A lower bound worked in full for N₂HO₂ with N2–O2 at 2.5 Å, (3e, 3o)

The model geometry is planar Cs, with these bond lengths in Å: N1–N2 1.24; N2–O1 1.27; N2–O2 1.25; N1–H 1.02. Angles: O1–N2–N1 123°, O2–N2–N1 130°, H–N1–N2 107°. Dihedral: O1–N2–N1–H 180°. From there N2–O2 is set to 2.5 Å, the pieces moving rigidly. H is the Coulomb Hamiltonian of 3 electrons in the 3 natural orbitals of a ²A′ CASSCF/cc-pVDZ solution, with 14 inner orbitals (11 a′, 3 a″) kept full.

Orbitals (Cs labels; main atomic weights):
1 (a′): mixed; O2 2p 52%, O1 2p 44%
2 (a′): O2 2p
3 (a′): σ*(N2–O2); O2 2p 47%, O1 2p 40%

With E_pq = Σ_σ a†_pσ a_qσ, and leaving out the constant energy of the nuclei and inner orbitals, H = Σ h_pq E_pq + ½ Σ (pq|rs)(E_pq E_rs − δ_qr E_ps). The integrals below, rounded to whole millihartrees (mEh), define this finite model, whose lower bounds say nothing about the continuum. Those not related to them by permutation symmetry are zero.
h₁₁ = −1290, h₂₂ = −1566, h₃₃ = −1229, h₁₂ = −3, h₁₃ = −304, h₂₃ = 2
(11|11) = 478, (22|22) = 825, (33|33) = 473, (11|22) = 463, (11|33) = 474, (22|33) = 461
(12|12) = 21, (13|13) = 288, (23|23) = 21
(11|12) = 3, (11|13) = 32, (12|13) = −1, (12|22) = 2, (12|23) = 21, (12|33) = 2, (13|22) = 281, (13|33) = 32, (22|23) = −1

Enclose its lowest doublet energy E by a trial state and a certificate short enough to check.

Energy bounds are rounded outwards (lower ones down, upper ones up), and floors on eigenvalues and the certificate's constant are rounded down. Gaps come from the printed energies.

The determinant Φ with occupations |210⟩ has E₀ = 2h₁₁ + h₂₂ + (11|11) + 2(11|22) − (12|12) = −2763. These orthogonal functions have its spin:
E₃₁²Φ/2, with coupling to Φ (13|13) = 288, lies −2h₁₁ + 2h₃₃ − (11|11) + (33|33) − 2(11|22) + 2(22|33) + (12|12) − (23|23) = 113 above it
E₂₁E₃₂Φ, with squared norm 2 and coupling to Φ −h₁₃ − (11|13) + 2(12|23) − (13|22) = 33
On Φ and these, H − E₀ has the lower triangle [0; 288, 113; 33, −30, −115]. The coefficients 1, −0.82, −0.16 give E ≤ −2763 − 417.7148/1.7236 ≤ −3005.35. Full CI, which is numerically exact, gives E ≤ −3019.892, so the correlation energy E₀ − E is 256.892 mEh.

On 3 electrons, H is a sum over pairs of K = (h + h′)/2 + v, where h and h′ act on the pair's two electrons and v is their repulsion. A doublet has on average 1.5 singlet and 1.5 triplet pairs. Each costs at least K's lowest eigenvalue for its spin (the D condition). The normalized pair 11 has 2×(−1290)/2 + 478 = −812.0, and 12 has (−1290 − 1566)/2 + 463 ± 21. Here are K's blocks, as rounded lower triangles, each with a floor on its eigenvalues that was proved by exact elimination.
Singlet 11, 12, 13, 22, 23, 33: [−812.0; 2.1, −944.0; −169.7, 0, −497.5; 21.0, 0.7, 29.7, −741.0; −1.4, 150.0, 0.5, 0, −915.5; 288.0, 0, −169.7, 21.0, 1.4, −756.0] ≥ −1081.3
Triplet 12, 13, 23: [−986.0; 2.0, −1073.5; −108.0, 0.5, −957.5] ≥ −1081.2
So E ≥ −1.5×1081.3 − 1.5×1081.2 ≥ −3243.8, a gap of 87% of the correlation energy.

Holes give the Q condition. The full shell has the Fock elements F₁₁ = −1290 + 478 + 2×463 − 21 + 2×474 − 288 = 753, F₂₂ = −1566 + 825 + 2×463 − 21 + 2×461 − 21 = 1065, F₃₃ = −1229 + 473 + 2×474 − 288 + 2×461 − 21 = 805, F₁₂ = 6, F₁₃ = 301 and F₂₃ = 2, and the energy tr(h + F) = −1462. Its 3 holes have −F for h and the same repulsion, and form 1.5 singlet and 1.5 triplet pairs.
Singlet 11, 12, 13, 22, 23, 33: [−275.0; 0, −425.0; −167.6, −2.0, −17.0; 21.0, −1.4, 29.7, −240.0; −1.4, 151.5, −1.0, −2.8, −453.0; 288.0, 0, −167.6, 21.0, −1.4, −332.0] ≥ −593.3
Triplet 12, 13, 23: [−467.0; 0, −593.0; −109.5, −1.0, −495.0] ≥ −593.3
So E ≥ −1462 − 1.5×593.3 − 1.5×593.3 = −3241.9, a gap of 86%.

Subtracting squares first does better. Let γ_pq = ⟨E_pq⟩ and Γ_pq,rs = Σ_στ ⟨a†_pσ a†_qτ a_sτ a_rσ⟩ = Γ_qp,sr = Γ_rs,pq in a real state, so that ⟨H⟩ = Σ h_pq γ_pq + ½ Σ (pr|qs) Γ_pq,rs. ‖B‖² is ⟨B†B⟩ summed over any spin components, and P†_pq = a†_p↑a†_q↓ + a†_q↑a†_p↓ (one term if p = q).
s₁ = ‖P†₁₁ − 0.85P†₁₃ + 0.77P†₃₃‖² = 3.0379 − 1.7225γ₁₁ − 1.3154γ₃₃ + 3.009γ₁₃ + 0.5Γ₁₁,₁₁ + 0.7225Γ₁₃,₁₃ + 0.7225Γ₁₃,₃₁ + 0.29645Γ₃₃,₃₃ − 1.7Γ₁₁,₁₃ + 0.77Γ₁₁,₃₃ − 1.309Γ₁₃,₃₃

In ⟨H⟩ − 143.8s₁, these coefficients change:
constant: −3.0379×143.8 ≥ −436.86
γ₁₁: −1290 + 1.7225×143.8 ≈ −1042.3
γ₃₃: −1229 + 1.3154×143.8 ≈ −1039.85
γ₁₃: −608 − 3.009×143.8 ≈ −1040.69
Γ₁₁,₁₁: 239 − 0.5×143.8 = 167.1
Γ₁₃,₁₃: 474 − 0.7225×143.8 ≈ 370.1
Γ₁₃,₃₁: 288 − 0.7225×143.8 ≈ 184.1
Γ₃₃,₃₃: 236.5 − 0.29645×143.8 ≈ 193.87
Γ₁₁,₁₃: 64 + 1.7×143.8 = 308.46
Γ₁₁,₃₃: 288 − 0.77×143.8 ≈ 177.27
Γ₁₃,₃₃: 64 + 1.309×143.8 ≈ 252.23
Sharing each, unrounded, among its equal moments gives new integrals, and a new K.
Singlet 11, 12, 13, 22, 23, 33: [−708.10; 2.12, −820.15; −149.83, 0, −486.87; 21.00, 0.71, 29.70, −741.00; −1.41, 41.83, 0.50, 0, −820.92; 177.27, 0, −189.58, 21.00, 1.41, −652.10] ≥ −863.99
Triplet 12, 13, 23: [−862.15; 2.00, −855.07; 0.17, 0.50, −862.92] ≥ −862.97
So E ≥ −436.86 − 1.5×863.99 − 1.5×862.97 = −3027.30, a gap of 2.9%, and with the short trial state −3027.30 ≤ E ≤ −3005.35.

What each square buys, with the weights optimized afresh each time:
square | E ≥ with those up to it | E ≥ with all but it
s₁ | −3027.3 | −3244

A semidefinite program over all squares of aa, a†a† and a†a (DQG) certifies −3020.690 (a gap of 0.31%, in 0.01 s). Adding T1 and T2′, the sums of two squares of cubic operators whose three-electron terms cancel, gives −3019.893 (exact but for rounding).